Ground-space overlaps and the gap of a 4-state chain with a matrix-product ground state

On an infinite chain with the states |0⟩, |1⟩, |2⟩, |3⟩, Ω has amplitudes ⋯A(s₁)A(s₂)⋯, where
A(0) = [[1,0], [−1,2]]
A(1) = [[2,1], [−2,1]]
A(2) = [[1,−1], [1,−1]]
A(3) = [[2,2], [2,2]]
In H = Σhᵢ, each h projects 2 adjacent sites on the kernel of their density matrix in Ω. Bound the bulk gap Δ.

All bounds are rounded outwards (lower ones down, upper ones up). Percentages come from the printed bounds.

The entries of A(s₁)A(s₂) give the 2-site states that occur in Ω:
(1,1): |00⟩ + 2|01⟩ + |02⟩ + 2|03⟩ + |10⟩ + 2|11⟩ + 3|12⟩ + 6|13⟩ + 2|20⟩ + 4|21⟩ + 4|32⟩ + 8|33⟩
(1,2): |01⟩ − |02⟩ + 2|03⟩ + 2|10⟩ + 3|11⟩ − 3|12⟩ + 6|13⟩ − 2|20⟩ + 4|30⟩ + 4|31⟩ − 4|32⟩ + 8|33⟩
(2,1): −3|00⟩ − 6|01⟩ + |02⟩ + 2|03⟩ − 3|10⟩ − 6|11⟩ − |12⟩ − 2|13⟩ + 2|20⟩ + 4|21⟩ + 4|32⟩ + 8|33⟩
(2,2): 4|00⟩ + |01⟩ − |02⟩ + 2|03⟩ + 2|10⟩ − |11⟩ + |12⟩ − 2|13⟩ − 2|20⟩ + 4|30⟩ + 4|31⟩ − 4|32⟩ + 8|33⟩
They span 4 of 16 dimensions. Products of length 1 span all 2×2 matrices and 2 sites have exactly 4 zero-energy states. So on any longer stretch those differ only by their end indices, and Ω is the infinite chain's only one.

Lower bounds. Let εₘ be the least nonzero level of m consecutive terms with open ends. Terms more than 1 apart commute, so their products are ≥ 0, and ‖h‖ ≤ 1. Squaring the block and adding its translates, as Knabe did, then gives Δ ≥ (mεₘ − 1)/(m − 1), which no length below makes positive. Gosset and Mozgunov's weights j(m + 1 − j) on the terms give (25/21)(ε₄ − 1/5) at m = 4. A semidefinite program also finds a γ for which H² − γH splits into positive m-term pieces and positive distant products, so Δ ≥ γ.
m | largest matrix | εₘ ≥ | Gosset–Mozgunov | unknowns in the program | γ | seconds
2 | 62 | 0.3438 | none | 57 | 0.135 | 0.07
3 | 254 | 0.2707 | none | 1713 | 0.195 | 4
4 | 1022 | 0.2396 | 0.0471 | – | not run | 1

The transfer map E(X) = ΣA(s)XA(s)ᵀ is [[10,5,5,6], [0,7,1,6], [0,1,7,6], [10,−1,−1,10]] on X₁₁,X₁₂,X₂₁,X₂₂. From (x − 6)(x − 20)(x² − 8x + 52) = 0 its top eigenvalue is λ = 20, with left eigenvector L = [[3,1], [1,3]] and right R = [[11,5], [5,10]]. The next in modulus is 7.21e^(±0.31πi), so the correlation length is 0.980.

Inner products of n-site ground states are entries of Eⁿ:
E²: [[160,84,84,180], [60,44,8,108], [60,8,44,108], [200,32,32,148]]
E³: [[3400,1292,1292,3768], [1680,508,292,1752], [1680,292,508,1752], [3480,1108,1108,3064]]
E⁴: [[71680,23568,23568,73584], [34320,10496,9200,32400], [34320,9200,10496,32400], [65440,23200,23200,64816]]
They fix δ = ‖G_XY G_YZ − G_XYZ‖, where G projects on the zero-energy states of adjacent stretches X, Y, Z. Following Fannes, Nachtergaele and Werner, cover the chain by blocks XY of m terms, s = |X| = |Z| sites apart. Each is at least εₘ(1 − G), and those projectors add up to an operator with gap at least 1 − 2δ. Averaging over the s placements gives Δ ≥ (s/m)εₘ(1 − 2δ):
2+1+2 sites: δ ≤ 0.637, no bound
2+2+2 sites: δ ≤ 0.296, Δ ≥ (2/3)·0.2707·0.408 ≥ 0.0736
3+2+3 sites: δ ≤ 0.293, Δ ≥ (3/4)·0.2396·0.414 ≥ 0.0743
Nachtergaele's martingale method instead sorts an excitation by the leftmost site Z at which it leaves the ground space. If YZ has n sites and m terms, X is infinite and δ√n < 1, then Δ ≥ εₘ(1 − δ√n)²/m:
∞+2+1 sites: δ ≤ 0.286, δ√3 ≤ 0.496, Δ ≥ 0.3438·0.504²/2 ≥ 0.0436
∞+3+1 sites: δ ≤ 0.096, δ√4 ≤ 0.192, Δ ≥ 0.2707·0.808²/3 ≥ 0.0589
∞+4+1 sites: δ ≤ 0.0343, δ√5 ≤ 0.077, Δ ≥ 0.2396·0.923²/4 ≥ 0.0510

One site has density matrix [[31,32,−10,60], [32,64,−10,60], [−10,−10,22,4], [60,60,4,248]]/365. A single mode Σₓe^(ikx)(Oₓ − ⟨O⟩)Ω is orthogonal to Ω, so Δ is at most its energy f/S, where f and S are the Fourier sums over all x of ⟨O₀†HOₓ⟩ and of the connected Cₓ = ⟨O₀†Oₓ⟩. Cₓ and S come from unrounded values. The 9 best distinct bounds from the |s⟩⟨t|, with k the best multiple of π/2 or π/3 for each O:
O | ⟨O⟩ | C₀, C₁, C₂ | f | k | S | Δ ≤
|0⟩⟨2| | −2/73 | 0.0595, 0.00528, −0.000477 | 0.0817 − 0.00200 cos k | 0 | 0.0681 | 1.18
|1⟩⟨0| | 32/365 | 0.0772, 0.00903, 0.00327 | 0.112 − 0.000380 cos k | 0 | 0.103 | 1.09
|1⟩⟨1| | 64/365 | 0.145, 0.0191, 0.00153 | 0.1645 − 0.008503 cos k | 0 | 0.1802 | 0.866
|1⟩⟨3| | 12/73 | 0.652, 0.00585, −0.000721 | 0.709 − 0.116 cos k | 0 | 0.674 | 0.880
|2⟩⟨2| | 22/365 | 0.0566, −0.00363, −0.00122 | 0.0776 − 0.0252 cos k | 0 | 0.0473 | 1.11
|3⟩⟨0| | 12/73 | 0.0579, 0.00585, −0.000721 | 0.0749 + 0.00460 cos k | π/3 | 0.0668 | 1.16
|3⟩⟨1| | 12/73 | 0.148, 0.00585, −0.000721 | 0.159 − 0.0118 cos k | 0 | 0.170 | 0.866
|3⟩⟨2| | 4/365 | 0.0602, −0.000120, 0.000318 | 0.05750 − 0.01865 cos k | 0 | 0.06083 | 0.639
|3⟩⟨3| | 248/365 | 0.218, 0.0819, 0.0276 | 0.2153 + 0.07328 cos k | 0 | 0.4279 | 0.675
Optimizing a plane wave of one tensor that replaces the A's on 1, 2, 3, 4 sites (12, 48, 192, 768 parameters, 5 s) gives Δ ≤ 0.226, 0.222, 0.221, 0.221 at k = 3π/16, 5π/24, 5π/24, 5π/24.

So 0.195 ≤ Δ ≤ 0.221, a width of 12% of the upper bound. Overlapping blocks reach 34% of the upper bound, and the martingale method 27%.